Quantum bond vibrations in a C₂₈H₁₆ skeleton with seven six-membered rings

In a Su–Schrieffer–Heeger model without Coulomb terms, 28 π electrons in all, each of spin ½, move on 28 carbon atoms, bonded along 1–2–3–4–5–6–7–8–9–10–11–12–13–14–15–16–3, 1–6, 4–13, 5–10, 11–20–19–18–17–12, 17–24–23–22–21–18, 22–28–27–26–25–23. The one-electron matrix h has −t on each of the 34 bonds, and each t is the coordinate of its own untruncated oscillator, with the potential (t − 1)²/κ and the quantum ω. In units of an unstrained bond's hopping, κ = 0.4 and ω = 0.05. Enclose the ground energy E, counted from the free oscillators' zero-point energy.

Bounds are rounded outwards (lower ones down, upper ones up), and both terms of a bond's energy are rounded so as to lower it. The tables' gaps come from the printed numbers.

At t = 1, det(x + h) = (x − 1)²(x + 1)²(x²⁴ − 32x²² + 444x²⁰ − 3519x¹⁸ + 17665x¹⁶ − 58841x¹⁴ + 132380x¹² − 200630x¹⁰ + 200315x⁸ − 125724x⁶ + 45619x⁴ − 8246x² + 529). The occupied Hückel levels are −2.626, −2.377, −2.067, −2.016, −1.688, −1.468, −1.371, −1.276, −1.237, −1.000, −1.000, −0.777, −0.585, −0.363, which before rounding give −39.701. A Lewis structure that doubles 1–2, 3–16, 4–13, 5–10, 6–7, 8–9, 11–12, 14–15, 17–24, 18–21, 19–20, 22–28, 23–25, 26–27, at t = 1.4, gives E ≤ −14·2.4 = −33.6.

At any geometry the electrons' energy is at least −tr|X|, with X = h − μ, and tr|X| ≤ tr(A + XA⁻¹X)/2 for every matrix A > 0. That is quadratic in the t's, so H lies above a set of softened harmonic oscillators. For μ = 0 and a diagonal A, each atom adds −A/2. A bond gains −ct², with c the mean of 1/A on its two atoms, and its ground energy is −c/(1 − κc) + (ω/2)(√(1 − κc) − 1).
A = 2, as in McClelland's bound, gives E ≥ −28·1 − 34(0.625 + 0.0027) = −49.3418. Better, take A = 1.8 on the 16 atoms with two bonds and 2.2 on the twelve atoms with three bonds:
nine bonds of type 2–2: c = 5/9, 1 − κc = 7/9, energy −0.7143 − 0.003
14 bonds of type 2–3: c = 50/99, 1 − κc = 79/99, energy −0.633 − 0.0027
eleven bonds of type 3–3: c = 5/11, 1 − κc = 9/11, energy −0.5556 − 0.0024
So E ≥ −(16·1.8 + 12·2.2)/2 − 9·0.7173 − 14·0.6357 − 11·0.558 = −49.0935.

From above, relaxing the bonds to t = 1 + κp, with p the bond order, moves the levels to −3.20, −2.92, −2.54, −2.49, −2.09, −1.82, −1.73, −1.59, −1.52, −1.26, −1.22, −0.97, −0.77, −0.49, at an elastic cost of 4.759. From the unrounded levels, that determinant gives E ≤ −44.447, and mixing in states with one phonon and one electron–hole pair gives E ≤ −44.483 (70 ms). The unrounded levels' HOMO–LUMO gap goes from 0.726 to 0.981. The tables give upper minus lower bound relative to the upper bound's gain over Hückel, here 4.782. The choice A = |X|, with μ at the Fermi level, makes the inequality exact at one geometry. At the relaxed one its diagonal is 1.62, 1.62, 1.96, 1.92, 1.92, 1.96, 1.60, 1.69, 1.61, 1.93, 1.91, 1.87, 1.94, 1.60, 1.69, 1.60, 1.94, 1.97, 1.61, 1.64, 1.53, 1.97, 1.97, 1.54, 1.61, 1.67, 1.67, 1.61. The first two rows are worked above, and each later bound is a separate certificate with a full matrix A.
A | E ≥ | gap
a number | −49.3418 | 102%
by number of bonds | −49.0935 | 96%
|X| with every t ≈ 1.23 | −44.623 | 2.9%
|X| at the relaxed geometry | −44.582 | 2.1%
optimized (10 ms) | −44.582 | 2.1%

At the relaxed geometry the comparison potential touches the true one and is convex, so for classical nuclei that geometry is the global minimum (to 10⁻⁶ in energy). The optimized A leaves frequencies of 0.78 to 0.90 times ω. Against the determinant it loses 0.135, 0.44% of that in the potential's minimum and 99.56% in zero-point energy, while the phonon admixture gains 0.036. Uncertified:
bonds | Hückel p | relaxed t | mean t in the lower bound
1–2 | 0.78 | 1.32 | 1.32
1–6, 2–3 | 0.50 | 1.19 | 1.19
3–4 | 0.53 | 1.22 | 1.22
3–16, 6–7 | 0.59 | 1.24 | 1.24
4–5, 18–19 | 0.52 | 1.20 | 1.20
4–13, 11–20 | 0.53 | 1.21 | 1.21
5–6, 5–10 | 0.53 | 1.22 | 1.21
7–8, 15–16 | 0.68 | 1.27 | 1.27
8–9, 14–15 | 0.66 | 1.26 | 1.26
9–10, 18–21 | 0.62 | 1.25 | 1.25
10–11 | 0.44 | 1.17 | 1.17
11–12, 13–14 | 0.61 | 1.25 | 1.25
12–13 | 0.46 | 1.18 | 1.18
12–17 | 0.48 | 1.19 | 1.19
17–18, 22–23 | 0.49 | 1.20 | 1.20
17–24 | 0.63 | 1.25 | 1.25
19–20 | 0.76 | 1.31 | 1.31
21–22, 23–24 | 0.60 | 1.24 | 1.24
22–28, 23–25 | 0.54 | 1.21 | 1.21
25–26, 27–28 | 0.73 | 1.30 | 1.30
26–27 | 0.59 | 1.23 | 1.23

one change | range of relaxed t | E ≥, relaxed A | E ≥, optimized A | E ≤ | gap
ω = 0.03 | as above | −44.529 | −44.528 | −44.469 | 1.2%
ω = 0.3 | as above | −45.253 | −45.233 | −44.636 | 12%
ω = 0.5 | as above | −45.789 | −45.737 | −44.736 | 20%
ω = 1 | as above | −47.129 | −46.944 | −44.932 | 38%
κ = 0.1 | 1.04 to 1.08 | −40.923 | −40.923 | −40.895 | 2.3%
κ = 0.2 | 1.09 to 1.16 | −42.144 | −42.143 | −42.091 | 2.2%
κ = 0.3 | 1.13 to 1.24 | −43.363 | −43.363 | −43.287 | 2.1%
κ = 1.2 | 1.47 to 2.01 | −54.338 | −54.335 | −54.091 | 1.7%
κ = 1.5 | 1.56 to 2.28 | −58.008 | −58.005 | −57.717 | 1.6%